Quantum bond vibrations in an acyclic C₁₄H₁₆²⁺ skeleton

In a Su–Schrieffer–Heeger model without Coulomb terms, 12 π electrons in all, each of spin ½, move on 14 carbon atoms, bonded along 1–2–3–4–5–6–7–8–9, 3–13–14, 4–11–12, 5–10. The one-electron matrix h has −t on each of the 13 bonds, and each t is the coordinate of its own untruncated oscillator, with the potential (t − 1)²/κ and the quantum ω. In units of an unstrained bond's hopping, κ = 0.5 and ω = 0.1. Enclose the ground energy E, counted from the free oscillators' zero-point energy.

Bounds are rounded outwards (lower ones down, upper ones up), and both terms of a bond's energy are rounded so as to lower it. The tables' gaps come from the printed numbers.

At t = 1, det(x + h) = (x − 1)(x + 1)(x¹² − 12x¹⁰ + 51x⁸ − 94x⁶ + 72x⁴ − 17x² + 1). The occupied Hückel levels are −2.253, −1.778, −1.456, −1.140, −1.000, −0.507, which before rounding give −16.267. A Lewis structure that doubles 1–2, 3–4, 5–10, 6–7, 8–9, 11–12, at t = 1.5, gives E ≤ −6·2.5 = −15.

At any geometry the electrons' energy is at least −tr|X| − 2μ, with X = h − μ, and tr|X| ≤ tr(A + XA⁻¹X)/2 for every matrix A > 0. That is quadratic in the t's, so H lies above a set of softened harmonic oscillators. For μ = 0 and a diagonal A, each atom adds −A/2. A bond gains −ct², with c the mean of 1/A on its two atoms, and its ground energy is −c/(1 − κc) + (ω/2)(√(1 − κc) − 1).
A = 1.9, as in McClelland's bound, gives E ≥ −14·0.95 − 13(0.7143 + 0.0071) = −22.6782. Better, take A = 1.4 on the five atoms with one bond, 1.9 on the six atoms with two bonds and 2.3 on the three atoms with three bonds:
four bonds of type 1–2: c = 165/266, 1 − κc = 367/532, energy −0.8992 − 0.0085
one bond of type 1–3: c = 185/322, 1 − κc = 459/644, energy −0.8062 − 0.0078
two bonds of type 2–2: c = 10/19, 1 − κc = 14/19, energy −0.7143 − 0.0071
four bonds of type 2–3: c = 210/437, 1 − κc = 332/437, energy −0.6326 − 0.0065
two bonds of type 3–3: c = 10/23, 1 − κc = 18/23, energy −0.5556 − 0.0058
So E ≥ −(5·1.4 + 6·1.9 + 3·2.3)/2 − 4·0.9077 − 1·0.814 − 2·0.7214 − 4·0.6391 − 2·0.5614 = −22.2168.

From above, relaxing the bonds to t = 1 + κp, with p the bond order, moves the levels to −2.85, −2.33, −1.95, −1.55, −1.40, −0.78, at an elastic cost of 2.744. From the unrounded levels, that determinant gives E ≤ −18.982, and mixing in states with one phonon and one electron–hole pair gives E ≤ −19.020 (30 ms). The unrounded levels' HOMO–LUMO gap goes from 0.210 to 0.372. The tables give upper minus lower bound relative to the upper bound's gain over Hückel, here 2.753. The choice A = |X|, with μ at the Fermi level, makes the inequality exact at one geometry. At the relaxed one its diagonal is 1.30, 1.80, 1.94, 1.90, 2.09, 1.67, 1.70, 1.82, 1.32, 1.17, 1.81, 1.30, 1.80, 1.30. The first two rows are worked above, and the last bound is a separate certificate with a full matrix A.
A | E ≥ | gap
a number | −22.6782 | 133%
by number of bonds | −22.2168 | 116%
|X| with every t ≈ 1.31 | no bound: the oscillators are unstable | undefined
|X| at the relaxed geometry | no bound: the oscillators are unstable | undefined
optimized (30 ms) | −19.214 | 7.0%

The optimized A leaves frequencies of 0.45, 0.51, 0.55, 0.59, 0.59, 0.62, 0.67, 0.71, 0.82, 0.82, 0.83, 0.85, 0.86 times ω. Against the determinant it loses 0.232, 10% of that in the potential's minimum and 90% in zero-point energy, while the phonon admixture gains 0.038. Uncertified:
bonds | Hückel p | relaxed t | mean t in the lower bound
1–2, 13–14 | 0.80 | 1.40 | 1.41
2–3, 3–13, 4–11 | 0.53 | 1.26 | 1.25
3–4 | 0.42 | 1.19 | 1.21
4–5 | 0.50 | 1.26 | 1.24
5–6 | 0.47 | 1.20 | 1.22
5–10 | 0.65 | 1.34 | 1.34
6–7 | 0.76 | 1.41 | 1.37
7–8 | 0.50 | 1.21 | 1.23
8–9 | 0.85 | 1.45 | 1.42
11–12 | 0.80 | 1.41 | 1.41

one change | range of relaxed t | E ≥, relaxed A | E ≥, optimized A | E ≤ | gap
ω = 0.03 | as above | unstable | −19.059 | −18.994 | 2.4%
ω = 0.3 | as above | unstable | −19.583 | −19.081 | 18%
ω = 0.5 | as above | unstable | −19.905 | −19.130 | 27%
ω = 1 | as above | unstable | −20.613 | −19.224 | 47%
κ = 0.1 | 1.04 to 1.09 | −16.865 | −16.863 | −16.815 | 8.8%
κ = 0.2 | 1.08 to 1.17 | −17.462 | −17.453 | −17.364 | 8.1%
κ = 0.3 | 1.12 to 1.26 | −18.058 | −18.041 | −17.914 | 7.7%
κ = 1.2 | 1.37 to 2.13 | unstable | −23.348 | −22.937 | 6.2%
κ = 1.5 | 1.43 to 2.43 | unstable | −25.155 | −24.637 | 6.2%